Weighted clusters for the spin-1/2 Heisenberg model on the boracite net

Spins 1/2 sit on the infinite boracite net (four- and three-coordinated sites). Its 3D cell has seven sites (A1 to A3, B1 to B4), and B4(1,0,0) is B4 shifted by (1,0,0) cells. Each cell's twelve bonds are equivalent, with J = 1: A1–B1, A1–B2, A1–B3, A1–B4(1,0,0), A2–B1, A2–B2(−1,−1,0), A2–B3(0,−1,0), A2–B4, A3–B1(0,0,1), A3–B2(−1,0,1), A3–B3, A3–B4.
H = Σ J Sᵢ·Sⱼ counts each bond once, with ħ = 1. Bound the ground-state energy per site, e.

Bounds are rounded outwards (lower ones down, upper ones up). Gaps and percentages come from the printed numbers.

Let c be the mean of ⟨S·S⟩ over the bonds. Then e = (12/7)c. Adding angular momenta shows 4c ≥ −3/2 on a four-arm star (A1, B1, B2, B3, B4(1,0,0)). Multiplying by 3/7 gives e ≥ −0.6429.

Any state bounds e from above. These repeat a unit along the given cell vectors, perhaps with commuting or disjoint gates on top, so that interval arithmetic can evaluate them on the infinite lattice.
optimized unit | repeated by | e ≤
seven unentangled spins | (1,0,0) (0,1,0) (0,0,1) | −0.4285
seven spins with 12 commuting gates exp(−iθSᶻSᶻ), one a bond, in local axes | (1,0,0) (0,1,0) (0,0,1) | −0.5672
two 14-site clusters | (1,0,0) (0,2,0) (0,0,2) | −0.5355
two 14-site clusters joined by four 4-site and four 3-site gates | (1,0,0) (0,2,0) (0,0,2) | −0.5794

For Anderson's cluster bound, spread one cell's total coupling, 12 for c, over the matching terms in a cluster, to make an operator W. Averaged over its symmetry copies, ⟨W⟩ = 7e in the ground state, so e ≥ λ/7 for its lowest eigenvalue λ. The weights can be tuned, and other terms added with weights that cancel over equivalent places, since neither changes that average. These are six of 46 clusters tried with tuned weights, each the best trade-off of bound and simplicity in its size range, except III, picked as a weaker contrast:
I, A1 with its four neighbours: A1, B1, B2, B3, B4(1,0,0)
II, A1 with its four neighbours and three further sites: A1, B1, B3, B2, B4(1,0,0), A2(1,0,0), A3(1,0,−1), B1(1,0,0)
III, B1 with its three neighbours and six further sites: B1, A1, A2, A3(0,0,−1), B3, B4, B2(−1,0,0), A3, A1(−1,0,0), A2(0,1,0)
IV, A1 with its four neighbours and six further sites: A1, B1, B3, B2, B4(1,0,0), A2, A3(0,0,−1), A2(1,0,0), A3(1,0,−1), A3(1,0,0), A2(1,1,0)
V, A1 with its four neighbours and eight further sites: A1, B1, B2, B3, B4(1,0,0), A2, A3, A2(1,0,0), A2(0,1,0), A3(1,0,0), A3(0,0,−1), A2(1,1,0), A3(1,0,−1)
VI, a bond with its five neighbours and nine further sites: A1, B1, B3, A2, A3(0,0,−1), B4, B2(−1,0,0), A1(−1,0,0), B2, B4(1,0,0), A3, A2(0,1,0), A2(1,0,0), A3(1,0,−1), A3(1,0,0), A2(1,1,0)

The table has certified lower bounds on e, with the number of free weights in brackets. The gap is from a row's best bound to the best trial state's energy, relative to that energy's magnitude, 0.5794.
cluster | sites | bonds | equal weights | tuned weights | added pair terms | added four-site terms | gap | seconds
I | 5 | 4 | −0.6429 | none free | none free | none free | 11% | <0.1
II | 8 | 8 | −0.7045 | −0.6422 (4) | −0.6297 (9) | −0.6294 (29) | 8.6% | 0.3
III | 10 | 12 | −0.6752 | none free | none free | none free | 17% | <0.1
IV | 11 | 10 | −0.7008 | −0.6328 (5) | −0.6173 (20) | not run | 6.5% | 0.7
V | 13 | 12 | −0.6860 | −0.6244 (1) | −0.6160 (3) | −0.6150 (10) | 6.1% | 2
VI | 16 | 18 | −0.6708 | −0.6234 (5) | −0.6093 (23) | not run | 5.2% | 36
On VI, tuned weights close 52% of the gap from −0.6708 and added pair terms 15%. The 8 sites of II beat the 10 of III by 0.0458.

Number the sites of V from 1 to 13. Each row's terms share its weight evenly.
for | terms | equal weight | mean in a ground state of that W | tuned weight
c | 1–2, 1–3, 1–4, 1–5 | 4 | −0.279 | 9.2
c | 2–6, 2–11, 3–12, 3–13, 4–7, 4–9, 5–8, 5–10 | 8 | −0.461 | 2.8
Equal weights let c be −0.461 on 2–6 but −0.279 on the equivalent 1–2. Tuning gives these two terms the weights 0.35 and 2.3, and both means become −0.364 in a mixture of the tuned W's lowest states. For total Sᶻ = 1/2, 3/2, 5/2, 7/2, 9/2, W's lowest levels are −4.3704, −4.3704, −4.3704, −3.9264, −3.4082, and no other sector goes below the least of them. With these rounded weights, interval Cholesky factorization proves W ≥ −4.3705, so e ≥ −0.6244.

That optimum still tells apart operators that the lattice makes equivalent. Added terms equalize the set below.
added terms | mean beforehand | weight
S·S on 1–6, 1–7, 1–8, 1–9, 1–10, 1–11, 1–12, 1–13 | 0.189 | −1.2
S·S on 6–7, 8–13, 9–11, 10–12 | 0.236 | 0
S·S on 6–11, 7–9, 8–10, 12–13 | 0.250 | 1.2
The two earlier weights are now 8.5, 3.5. With this rounding, W ≥ −4.3123, so e ≥ −0.6161, a gain of 0.0083. The table's −0.6160 comes from a separate certificate, with the weights tuned to seven decimals.

The best lower bound is the table's entry for VI with added pair terms, whose certificate isn't printed. So −0.6093 ≤ e ≤ −0.5794, which is 0.1509 to 0.1808 below the unentangled state's −0.4285. Quantum Monte Carlo on 1512 sites at temperature 1/40 gives an uncertified −0.5841 ± 0.0001, 84% of the way from the lower bound to the upper.